Relaxation rate of a birth–death process with stimulated and spontaneous emission

A count n = 0, 1, 2, … rises by one at rate b(n) = 0.2n(n − 1) + 3(n + 1) (pairwise autocatalysis + stimulated and spontaneous emission) and falls by one at rate d(n) = n(n + 1) + 4 min(n, 1) (recombination with an excess partner + service). Bound the generator's gap Δ, with no cut-off on n.

Bounds are rounded outwards (lower ones down, upper ones up), and the constant B in Hardy's inequality is rounded up. Percentages come from the printed bounds.

For any observable f, the differences f(n+1) − f(n) decay under a tridiagonal matrix whose row n is −d(n), a(n) = b(n) + d(n+1), −b(n+1). Constants drop out, so its lowest level is Δ. A positive trial vector with successive ratios v(n) gives Chen's Barta-type bound Δ ≥ inf κ(n), κ = a(n) − d(n)/v(n−1) − b(n+1)v(n).
With v = 1, κ = 1.6n − 1 for n ≥ 1, and runs 3, 0.6, 2.2, 3.8, 5.4, 7, …. Its least value is at n = 1, so Δ ≥ 3/5.

From π(n+1)/π(n) = b(n)/d(n+1), the equilibrium π runs 0.462, 0.231, 0.139, 0.081, 0.045, 0.023, 0.011, 0.0049, 0.0021, …, with median 1. Hardy's inequality gives Δ ≥ 1/(4B), where B is the largest product of a tail's probability and the resistance Σ1/(πb) between it and the median. From the unrounded π, the largest on each side are 1/b(0) = 1/3 for n = 0 and 0.168 × 1.49 for n ≥ 3. So Δ ≥ 1/(4 × 0.334) ≥ 0.748.

To force κ ≥ x, take p(n) = b(n+1)v(n) from the pivots p(n) = a(n) − x − b(n)d(n)/p(n−1):
n | b | d | a | p at x = 2.77, rounded down | at 2.79, up
0 | 3 | 0 | 9 | 6.23 | 6.21
1 | 6 | 6 | 16 | 7.45 | 7.42
2 | 9.4 | 10 | 25.4 | 10 | 9.95
3 | 13.2 | 16 | 37.2 | 13.3 | 13.2
4 | 17.4 | 24 | 51.4 | 17.2 | 17
5 | 22 | 34 | 68 | 21.7 | 21.3
6 | 27 | 46 | 87 | 26.9 | 26
7 | 32.4 | 60 | 108.4 | 33.3 | 30.9
8 | 38.2 | 76 | 132.2 | 42.2 | 35.5
9 | 44.4 | 94 | 158.4 | 56.7 | 38.1
10 | 51 | 114 | 187 | – | 31.7
11 | 58 | 136 | 218 | – | −33.6
As p(9) ≥ b(10), continue with v = 1. Then κ(10 + j) − 2.77 ≥ 1.6j + 12.23 ≥ 0, so Δ ≥ 2.77. The pivot −33.6 shows that a finite block has a level at or below 2.79, so Δ ≤ 2.79.

The same two tests, with x optimized:
pivots kept | tail v | Δ ≥ | Δ ≤ | width over the best upper bound | seconds
2 | 1 | 1.68 | 5.56 | 140% | 0.03
5 | 1 | 2.51 | 3.14 | 23% | 0.03
7 | 1 | 2.736 | 2.860 | 4.5% | 0.03
9 | 1 | 2.7746 | 2.795 | 0.73% | 0.03
11 | 1 | 2.77967 | 2.7826 | 0.11% | 0.03
14 | 1 | 2.78030 | 2.78043 | 0.0047% | 0.03
16 | 1 | 2.78032 | 2.78034 | <0.001% | 0.03

So 2.78032 ≤ Δ ≤ 2.78034, a width of under 0.001% of the upper bound. Hardy reaches 27% of that bound, and v = 1 reaches 22%. The test function n has ⟨b⟩/Var n ≈ 7.04/2.32, about 1.09 times that bound (uncertified).